The saturation field of a Heisenberg magnet on an infinite decorated chain of three sites per cell

Site i has spin sᵢ and spin vector Sᵢ (ħ = 1). H is the sum of h over all shifts of the site numbers by multiples of 3. When −BΣᵢ Sᵢᶻ is added, the fully polarized state is a ground state exactly when B ≥ B*. Enclose B* for
  (a) h = 3S₁·S₂ + 3S₁·S₃ + 2S₁·S₄ + S₁·S₅ + 3S₂·S₅ + 3S₃·S₄, with all spins 1
  (b) h = 2S₁·S₂ + S₁·S₃ + 2S₁·S₄ + S₁·S₅ + 2S₂·S₅ + 3S₃·S₄, with all spins 1/2
  (c) h = S₁·S₂ + S₁·S₃ + S₁·S₄ + S₁·S₅ + S₂·S₅ + S₃·S₄, with all spins 3/2

Bounds are rounded outwards (lower ones down, upper ones up). Percentages come from the rounded numbers as printed.

(a) Put nᵢ = sᵢ − Sᵢᶻ ≥ 0 and let J be the couplings. Counted from the polarized state, the energy is Σ Jnᵢnⱼ + Σ (B − Σⱼ Jsⱼ)nᵢ plus the transverse exchange. With |A|² = A†A, that exchange is the cross part of W/2, where
  W = (9/4)|S₂⁺ + S₅⁺|² + (1/4)|S₁⁺ + 3S₂⁺ + S₅⁺|² + (3/4)|S₁⁺ + 2S₃⁺ + S₄⁺|² + (1/2)|S₁⁺ + 3S₃⁺ + S₄⁺|² + (1/4)|S₁⁺ + 3S₄⁺ + 3S₅⁺|² + translates.
The rest of W is Σ κᵢSᵢ⁻Sᵢ⁺, and Sᵢ⁻Sᵢ⁺ = nᵢ(2sᵢ + 1 − nᵢ) ≤ 2sᵢnᵢ. Both W and Σ Jnᵢnⱼ are nonnegative and can be dropped. So no number of flips lowers the energy once B ≥ Σⱼ Jsⱼ + κᵢsᵢ at every site:
site | Σⱼ Jsⱼ | κᵢ | field
1 | 14 | 1/4 + 3/4 + 3/4 + 1/2 + 1/2 + 1/4 + 9/4 = 21/4 | 77/4
2 | 10 | 9/4 + 9/4 + 9/4 + 1/4 + 9/4 = 37/4 | 77/4
3 | 6 | 3 + 9/2 = 15/2 | 27/2
So B* ≤ 77/4.

One magnon, made by Σ uᵢSᵢ⁻, lowers the energy if B < Σ Jsᵢsⱼ(uᵢ − uⱼ)²/Σ sᵢuᵢ². With u = (3, −2, 0), changing sign from cell to cell,
  B* ≥ [3·5² + 6·3² + 2·6² + 1² + 3·4²]/[3² + 2²] = 250/13 ≥ 19.2307.

Hence 19.2307 ≤ B* ≤ 19.25, a gap of 0.10% of the lower bound.

(b) Now
  W = (1/4)|S₁⁺ + 4S₂⁺|² + 2|S₂⁺ + S₅⁺|² + (1/2)|4S₃⁺ + S₄⁺|² + (1/2)|S₁⁺ + 2S₃⁺ + S₄⁺|² + (1/2)|S₁⁺ + S₄⁺ + S₅⁺|² + (1/4)|2S₁⁺ + 2S₄⁺ + S₅⁺|² + translates.
It is enough that B reach these fields:
site | Σⱼ Jsⱼ | κᵢ | field
1 | 11/2 | 1/4 + 1/2 + 1/2 + 1/2 + 1/2 + 1/2 + 1 + 1 = 19/4 | 63/8
2 | 7/2 | 4 + 2 + 2 + 1/2 + 1/4 = 35/4 | 63/8
3 | 2 | 8 + 2 = 10 | 7
So B* ≤ 63/8.

With u = (5, −1, 1), changing sign from cell to cell,
  B* ≥ [(5/4)·6² + (1/2)·4² + (1/2)·10² + (1/2)·2²]/[(1/2)·5² + 1²] = 70/9 ≥ 7.7777.

Hence 7.7777 ≤ B* ≤ 7.875, a gap of 1.3% of the lower bound.

(c) Now
  W = |S₂⁺ + S₅⁺|² + (1/2)|S₁⁺ + 2S₃⁺ + S₄⁺|² + (1/2)|S₁⁺ + S₄⁺ + 2S₅⁺|² + translates.
It is enough that B reach these fields:
site | Σⱼ Jsⱼ | κᵢ | field
1 | 9 | 1/2 + 1/2 + 1/2 + 1/2 = 2 | 12
2 | 6 | 1 + 1 + 2 = 4 | 12
3 | 3 | 2 | 6
So B* ≤ 12.

With u = (1, 0, 0), changing sign from cell to cell,
  B* ≥ [9·1² + (9/4)·2²]/[(3/2)·1²] = 12. The bounds meet, so B* = 12.